Confining the equilibrium size of ¹Ag in two electrons on four charges 1/3 (60° rhombus)

Two electrons move in the continuum around fixed point charges: X(1), X(2), X(3) and X(4) go round a rhombus of side R, whose angle at X(1) is 60°. In atomic units Ĥ = h₁ + h₂ + 1/r₁₂ + C/R, with h = −∇²/2 − (1/3)/r_X(1) − (1/3)/r_X(2) − (1/3)/r_X(3) − (1/3)/r_X(4). Here C/R is the centres' exact repulsion, so C is 5·(1/9)/1 + (1/9)/1.732 ≈ 0.620. The point group is D2h, with X(1) at (0.87, 0, 0)R, X(2) at (0, 0.50, 0)R, X(3) at (−0.87, 0, 0)R and X(4) at (0, −0.50, 0)R. E(R) is the lowest level in ¹Ag (totally symmetric). Where is its minimum, with the shape held fixed?

Bounds are rounded outwards (lower ones down, upper ones up), C is rounded down in the bound for small R, and each chord's constant term comes from its rounded slope. Gaps and percentages come from the printed numbers, and the gaps are rounded up.

At each size, h is replaced by certified lower bounds on its levels, and 1/r₁₂ by the smaller (Q r₁₂ Q)⁻¹ on a set Q of orbital pairs. That is Bazley's lower bound on E, and it also gives a ρ below the next level. A normalized ψ of K correlated Gaussians gives the upper bound λ, with residual r = (Ĥ − λ)ψ. For a shift c that makes Ĥ + c positive, (Ĥ − E)(Ĥ − ρ)/(Ĥ + c) ≥ 0. This weighted form of Temple's inequality puts E within the gap μ(ρ + c)/(ρ − λ) of λ, for a certified μ ≥ ⟨r|(Ĥ + c)⁻¹|r⟩, rounded up far enough to cover the rounding of λ. An uncertified scan with a small basis locates the well and guides the choice of sizes. At R = 2.1, where ρ = −0.219 and c = 1.085:

K | λ | weighted gap
8 | −0.2952 | 0.00261·0.866/0.0762 ≤ 0.0297
16 | −0.29608 | 0.000417·0.866/0.07708 ≤ 0.00469
32 | −0.296217 | 6.45×10⁻⁵·0.866/0.077217 ≤ 0.000724
64 | −0.2962386 | 7.09×10⁻⁶·0.866/0.0772386 ≤ 0.0000795
128 | −0.29624091 | 6.74×10⁻⁷·0.866/0.07724091 ≤ 0.00000756
256 | −0.296241117 | 8.74×10⁻⁸·0.866/0.077241117 ≤ 0.000000980

The well's lowest upper bound is U = −0.296241117, at R = 2.1. Other sizes, each with its own c, can do with fewer Gaussians where they lie well above that:

R | Bazley | ρ | K | λ | weighted gap | best lower bound L | seconds
1.1 | −0.2249 | −0.110 | 8 | −0.2152 | 0.00328·1.437/0.1052 ≤ 0.0449 | −0.2249 | 17
1.8 | −0.2989 | −0.209 | 64 | −0.2927482 | 6.45×10⁻⁶·1.097/0.0837482 ≤ 0.0000845 | −0.2928327 | 24
2.02 | −0.3021 | −0.218 | 128 | −0.29602744 | 7.86×10⁻⁷·0.876/0.07802744 ≤ 0.00000883 | −0.29603627 | 47
2.08 | −0.3021 | −0.219 | 256 | −0.29622694 | 1.01×10⁻⁷·0.864/0.07722694 ≤ 0.00000113 | −0.29622807 | 120
2.094 | −0.3020 | −0.220 | 256 | −0.29623944 | 1.27×10⁻⁷·0.865/0.07623944 ≤ 0.00000145 | −0.29624089 | 140
2.1 | −0.3021 | −0.219 | 256 | −0.296241117 | 8.74×10⁻⁸·0.866/0.077241117 ≤ 0.000000980 | −0.296242097 | 160
2.109 | −0.3020 | −0.220 | 256 | −0.29623951 | 1.09×10⁻⁷·0.867/0.07623951 ≤ 0.00000124 | −0.29624075 | 150
2.125 | −0.3020 | −0.220 | 256 | −0.296224869 | 8.97×10⁻⁸·0.849/0.076224869 ≤ 0.000001000 | −0.296225869 | 170
2.2 | −0.3017 | −0.222 | 128 | −0.29596874 | 8.72×10⁻⁷·0.837/0.07396874 ≤ 0.00000987 | −0.29597861 | 51
2.5 | −0.2971 | −0.225 | 64 | −0.2926048 | 7.07×10⁻⁶·0.768/0.0676048 ≤ 0.0000804 | −0.2926852 | 21
4.2 | −0.2556 | −0.207 | 8 | −0.2529 | 0.00208·0.546/0.0459 ≤ 0.0248 | −0.2556 | 15
9 | −0.1813 | −0.159 | 8 | −0.1798 | 0.00230·0.323/0.0208 ≤ 0.0358 | −0.1813 | 37
19 | −0.1396 | −0.134 | 8 | −0.13891 | 0.000248·0.344/0.00491 ≤ 0.01738 | −0.1396 | 27

Scaling lengths by R turns R²Ĥ into a kinetic energy plus R times a fixed potential, so R²E is concave and lies above its chords. Between sizes a and b, R²(E − U) is therefore at least its own chord less |U|(R − a)(b − R). Give each size with L > U the reach w = R√((L − U)/|U|), rounded down. By Cauchy–Schwarz, E stays above U between two sizes whose reaches add up to more than the step between them:

R | L − U | w | w + next w, against the step
1.1 | 0.071341117 | 0.539 | 0.732 > 0.7
1.8 | 0.003408417 | 0.193 | 0.2461 > 0.22
2.02 | 0.000204847 | 0.0531 | 0.0669 > 0.06
2.08 | 0.000013047 | 0.0138 | 0.01563 > 0.014
2.094 | 0.000000227 | 0.00183 | —
2.1 | −0.000000980 | no reach | —
2.109 | 0.000000367 | 0.00234 | 0.01754 > 0.016
2.125 | 0.000015248 | 0.0152 | 0.0806 > 0.075
2.2 | 0.000262507 | 0.0654 | 0.3384 > 0.3
2.5 | 0.003555917 | 0.273 | 1.823 > 1.7
4.2 | 0.040641117 | 1.55 | 7.15 > 4.8
9 | 0.114941117 | 5.6 | 19.4 > 10
19 | 0.156641117 | 13.8 | —

For small R, uniting the centres and dropping the electrons' repulsion (1s², charge 4/3) gives E ≥ −16/9 + 0.6197/R, which is at least −0.23 up to R = 0.4. Its reach there is 0.189, and 0.728 > 0.7 joins it to R = 1.1. For large R, the lowest level of h is above −0.1104 at R = 19 and never falls on stretching (Lieb and Simon), so from there on E ≥ −0.2208 > U. Over all R, then, E is lowest between R = 2.094 and 2.109 (±0.36%). The chords there, rounded down to R²E ≥ 1.304547372 − 1.243321438R and 1.310628654 − 1.246217287R, keep E above −0.29624226 and −0.29624287, so that minimum is in [−0.29624287, −0.296241117]. The minimum is between 0.185130005 and 0.18513176 below separated centres with one 1s electron on a charge 1/3 and one 1s electron on another charge 1/3 (−1/18 − 1/18 = −1/9), a depth known to ±0.00047%. Other ways of breaking up, or of changing shape, may lie lower. Bazley's bounds alone first exceed U at R = 1.1 and 4.2, going outwards.